A donor and its image at an impenetrable interface

Let r₁ and r₂ be the distances from z = −3 and z = 3 on the axis. An electron is kept to z > 0, with ψ = 0 on the boundary and H = −½∇² − 0.25/r₁ − 1/r₂ (its own image is neglected), in effective atomic units. Enclose E, the lowest level that is odd in y, in the continuum (y, z) plane.

Bounds are rounded outwards (lower ones down, upper ones up), as are the least and greatest ratios before they are added. Gaps come from the printed numbers.

Removing the wall and merging the charges gives E ≥ −25/72. Dropping the image and moving the wall up to the nucleus instead gives E ≤ −2/25.

With ξ, η = (r₁ ± r₂)/6 and ψ = y f(ξ)g(η), 2r₁r₂(H − ε)ψ/ψ = α(ξ) + β(η), where
  αf = (1 − ξ²)f″ − 3ξf′ − (18εξ² + 7.5ξ)f,
  βg = (η² − 1)g″ + 3ηg′ + (18εη² − 4.5η)g.
For positive f and g that vanish at the wall, min α + min β ≥ 0 proves E ≥ ε, and max α + max β ≤ 0 proves E ≤ ε, since (H − ε)ψ/ψ then has one sign (Barta). Write ε = −p²/18. Put t = (ξ − 1)/(ξ + 1) in f and η = 1 − t in g, with derivatives in t from now on. The form f = e^(−pξ)(ξ + 1)^σ u(t), with σ = 3.75/p − 1.5, keeps α bounded. When a quotient's numerator and denominator are expanded in t^j(1 − t)^(n − j), it is a weighted mean of the ratios of their coefficients.

At p = 2.09:
  87362αu = −(87362t − 174724t² + 87362t³)u″ − (131043 − 853656.32t − 7733t²)u′ + (235590.1922 − 20418t)u,
  u = 27 + t,
  α = (6229892.1894 + 537960.5122t − 12685t²)/[87362(27 + t)],
  with ratios 6229892.1894/2358774 ≈ 2.641, 12997744.891/4804910 ≈ 2.705, 6755167.7016/2446136 ≈ 2.762.
  βg = −(2t − t²)g″ − (3 − 3t)g′ − (8.8681 − 13.2362t + 4.3681t²)g, and a finite β needs g″(1) = 0,
  g = (1 − t)(19 − 21t + 18t² − 9t³ + 3t⁴) = 19 − 40t + 39t² − 27t³ + 12t⁴ − 3t⁵,
  β = (−48.4939 + 47.7179t − 31.5799t² + 61.7946t³ − 119.3559t⁴ + 79.0215t⁵ − 13.1043t⁶)/(19 − 21t + 18t² − 9t³ + 3t⁴),
  with ratios −48.4939/19 ≈ −2.552, −243.2455/93 ≈ −2.616, −520.3989/198 ≈ −2.628, −557.224/233 ≈ −2.392, −373.681/159 ≈ −2.350, −153/60 ≈ −2.550, −24/10 ≈ −2.400.
Since 2.64 − 2.63 > 0, E ≥ −0.24268.

At p = 2.06:
  21218αu = −(21218t − 42436t² + 21218t³)u″ − (31827 − 203676.32t − 2987t²)u′ + (51835.9448 − 5577t)u,
  u = 32 + t,
  α = (1626923.2336 + 77048.2648t − 2590t²)/[21218(32 + t)],
  with ratios 1626923.2336/678976 ≈ 2.3961, 3330894.732/1379170 ≈ 2.4151, 1701381.4984/700194 ≈ 2.4299.
  βg = −(2t − t²)g″ − (3 − 3t)g′ − (8.7436 − 12.9872t + 4.2436t²)g,
  g = (1 − t)(23 − 25t + 20t² − 9t³ + 3t⁴) = 23 − 48t + 45t² − 29t³ + 12t⁴ − 3t⁵,
  β = (−57.1028 + 67.2956t − 78.1548t² + 96.5264t³ − 122.9876t⁴ + 77.154t⁵ − 12.7308t⁶)/(23 − 25t + 20t² − 9t³ + 3t⁴),
  with ratios −57.1028/23 ≈ −2.4827, −275.3212/113 ≈ −2.4365, −598.2188/240 ≈ −2.4926, −685.1928/281 ≈ −2.4384, −485.9232/191 ≈ −2.5441, −198/72 ≈ −2.7500, −30/12 ≈ −2.5000.
Since 2.430 − 2.436 < 0, E ≤ −0.23575.

Polynomials fitted to flatten α and β do better, and are checked exactly. Numerical solutions guide the fits and each ε. The ranges are taken at ε ≈ E, and gaps are relative to the free level's binding 2/9 for charge 1.
degree | range of α | range of β | lower | upper | relative gap | seconds
2 | 2.7e-5 | 8.8 | −0.48 | −0.07 | 1.8 | 0.1
3 | 1.1e-6 | 0.71 | −0.268 | −0.228 | 0.18 | 0.1
4 | 6.3e-8 | 0.68 | −0.255 | −0.226 | 0.13 | 0.1
6 | 4.4e-10 | 0.021 | −0.23897 | −0.23817 | 0.0036 | 0.1
8 | 5.6e-12 | 8.0e-4 | −0.238599 | −0.238568 | 1.4e-4 | 0.1
11 | 1.5e-14 | 6.0e-6 | −0.23858433 | −0.23858409 | 1.1e-6 | 0.1
15 | 2.0e-15 | 8.0e-9 | −0.23858421331 | −0.23858421300 | 1.4e-9 | 0.2
α and β approach the separation constants 2.508 and −2.508 (uncertified).

Varying the nucleus's z:
nucleus's z | lower | upper
2.1 | −0.21951 | −0.21950
2.7 | −0.23433 | −0.23432
3 | −0.23859 | −0.23858
4.2 | −0.24445 | −0.24444